Ground-state bootstrap of a soft mode with three components

On the whole of ℝ³, with ħ = 1, H = ½(p_x² + p_y² + p_z²) + V and
  V = 0.5(x² + y² + z²) + 0.5(x² + y² + z²)² + 3(x²y² + x²z² + y²z²) − 0.5xy.
Bound the ground energy E₀ on both sides.

Bounds, including derived ones, are rounded outwards (lower ones down, upper ones up). Widths and growth factors come from the printed numbers, and keep two significant digits.

Expanded, V = 0.5x⁴ + 4x²y² + 4x²z² + 0.5y⁴ + 4y²z² + 0.5z⁴ + 0.5x² − 0.5xy + 0.5y² + 0.5z². The ground state is invariant under z → −z, (x, y) → (−x, −y) and (x, y) → (y, x). The partial derivatives of V are
  V_x = 2x³ + 8xy² + 8xz² + x − 0.5y
  V_y = 8x²y + 2y³ + 8yz² − 0.5x + y
  V_z = 8x²z + 8y²z + 2z³ + z
Stationarity, ⟨[H, O]⟩ = 0, gives
  O = xp_x: ⟨p_x²⟩ = 2⟨x⁴⟩ + 8⟨x²y²⟩ + 8⟨x²z²⟩ + ⟨x²⟩ − 0.5⟨xy⟩
  O = zp_z: ⟨p_z²⟩ = 8⟨x²z²⟩ + 8⟨y²z²⟩ + 2⟨z⁴⟩ + ⟨z²⟩
So E₀ = ⟨ε⟩, with ε = 1.5x⁴ + 12x²y² + 12x²z² + 1.5y⁴ + 12y²z² + 1.5z⁴ + x² − xy + y² + z².

Every state has ⟨O†O⟩ ≥ 0, and the ground state also has ⟨O†[H, O]⟩ ≥ 0, as O cannot lower its energy. For O = ∂_x + W, with a polynomial W, these are ⟨P⟩ ≥ 0 and ⟨N⟩ ≥ 0, where
  P = xV_x + W² − W_x, N = ½V_xx − 2WV_x + 0.5|∇W|², and likewise in the other variables.

From below:
  O = ∂_x + 1.7x − 0.1y: P₁ = 2x⁴ + 8x²y² + 8x²z² + 3.89x² − 0.84xy + 0.01y² − 1.7
  O = ∂_y − 0.1x + 1.7y: P₂ = 8x²y² + 2y⁴ + 8y²z² + 0.01x² − 0.84xy + 3.89y² − 1.7
  O = ∂_z + 1.7z: P₃ = 8x²z² + 8y²z² + 2z⁴ + 3.89z² − 1.7
  ε − 0.5P₁ − 0.5P₂ − 0.5P₃ = 0.5x⁴ + 4x²y² + 4x²z² + 0.5y⁴ + 4y²z² + 0.5z⁴ − 0.95x² − 0.16xy − 0.95y² − 0.945z² + 2.55
This equals 2.07 + Σ vᵀGv, where the positive pivots of G's Gaussian elimination show that it is a sum of squares:
  v = (z², y², xy, x², 1), G = [0.5, 0.485, 0.08, 0.485, −0.4725; 0.485, 0.5, 0, 0.49, −0.475; 0.08, 0, 3.02, 0, −0.08; 0.485, 0.49, 0, 0.5, −0.475; −0.4725, −0.475, −0.08, −0.475, 0.48], pivots ≈ 0.50, 0.030, 2.8, 0.016, 0.021
  v = (yz, xz), G = [3.03, −0.08; −0.08, 3.03], pivots ≈ 3.0, 3.0
Hence E₀ ≥ 2.07.

From above:
  O = ∂_x + 3.3x: N₄ = −13.2x⁴ − 52.8x²y² − 52.8x²z² − 3.6x² + 3.3xy + 4y² + 4z² + 5.945
  O = ∂_y + 3.3y: N₅ = −52.8x²y² − 13.2y⁴ − 52.8y²z² + 4x² + 3.3xy − 3.6y² + 4z² + 5.945
  O = ∂_z + 3.3z: N₆ = −52.8x²z² − 52.8y²z² − 13.2z⁴ + 4x² + 4y² − 3.6z² + 5.945
  −ε − 0.16N₄ − 0.16N₅ − 0.16N₆ = 0.612x⁴ + 4.896x²y² + 4.896x²z² + 0.612y⁴ + 4.896y²z² + 0.612z⁴ − 1.704x² − 0.056xy − 1.704y² − 1.704z² − 2.8536
This equals −4.1 + 3.7x²z² + 3.7y²z² + vᵀGv:
  v = (z², y², xy, x², 1), G = [0.612, 0.598, 0, 0.598, −0.852; 0.598, 0.612, 0, 0.6, −0.852; 0, 0, 3.696, 0, −0.028; 0.598, 0.6, 0, 0.612, −0.852; −0.852, −0.852, −0.028, −0.852, 1.2464], pivots ≈ 0.61, 0.028, 3.7, 0.019, 0.043
Hence E₀ ≤ 4.1.

Give weight 1 to x, y and z and weight 2 to each momentum. Both conditions, for all O up to a total weight, and stationarity, for products of two such O, form a semidefinite program in the moments. Its least and greatest ⟨H⟩ bound E₀, and its duals are checked exactly. The width between the bounds is relative to the zero-point energy, E₀ − min V ≈ 2.79.

constraints | free moments | lower | upper | width | seconds
⟨V⟩ with position moments only | 9 | −0.0001 | none | — | 0.06
weight 2, without ⟨O†[H, O]⟩ ≥ 0 | 9 | 2.10 | none | — | 0.07
weight 2 (13 operators) | 9 | 2.10 | 4.04 | 0.70 | 0.1
weight 3 (32 operators) | 22 | 2.7880 | 2.851 | 0.023 | 0.2
weight 4 (71 operators) | 43 | 2.792750 | 2.79355 | 2.9×10⁻⁴ | 0.6
weight 5 (140 operators) | 81 | 2.79279288 | 2.7927951 | 8.0×10⁻⁷ | 2
weight 6 (259 operators) | 137 | 2.79279316 | 2.79279318 | 7.2×10⁻⁹ | 19

Trial states give E₀ ≤ 2.826 (Hartree product) and E₀ ≤ 2.79279317 (24 oscillator states a variable). The bootstrap's upper bound passes the first at weight 4.

With constraints left out at weight 4, each bound's distance from the opposite end of the best interval, [2.79279316, 2.79279317], grows by the factor in brackets:

restriction | lower | upper
momenta appear in no product | 2.780 (×300) | 3.77 (×1300)
no O above weight 2 mixes variables | 2.33 (×11000) | 3.69 (×1200)
⟨O†O⟩ only without momenta | 2.34 (×10000) | 2.94 (×190)
⟨O†[H, O]⟩ ≥ 0 only to weight 3, stationarity kept | 2.7880 (×110) | 2.851 (×77)
no O of weight 4 acts on x or y | 2.7886 (×97) | 2.848 (×73)

The same constraints bound other means. The further columns are uncertified.

mean of | certified at weight 4 | a loose optimum at weight 2, without ⟨O†[H, O]⟩ ≥ 0 | Hartree product state
x² | [0.21716, 0.21754] | 0.3006 | 0.21
z² | [0.21662, 0.21710] | 0.30 | 0.21
xy | [0.00806, 0.00843] | 0.018 | 0 within 10⁻⁴
y²z² | [0.04220, 0.04236] | 0 within 10⁻⁴ | 0.045
x⁴ | [0.13889, 0.13947] | 0.2697 | 0.13
p_x² | [1.16933, 1.16990] | 0.83 | 1.19

The loose optimum has ⟨x⁴⟩/⟨x²⟩² = 2.98, while the true ratio is in [2.934, 2.958]. O = x + y − 0.02x³ − 0.12x²y − 0.12xy² − 0.12xz² − 0.02y³ − 0.12yz² has zero mean, ⟨O[H, O]⟩ ≤ 0.8783 and ⟨O²⟩ ≥ 0.3981, so E₁ − E₀ ≤ 2.207 (diagonalization gives 2.200). The harmonic approximation min V + ½Σω, with min V ≈ 0 and ω ≈ 0.71, 1, 1.22, gives 1.465, which is provably too low.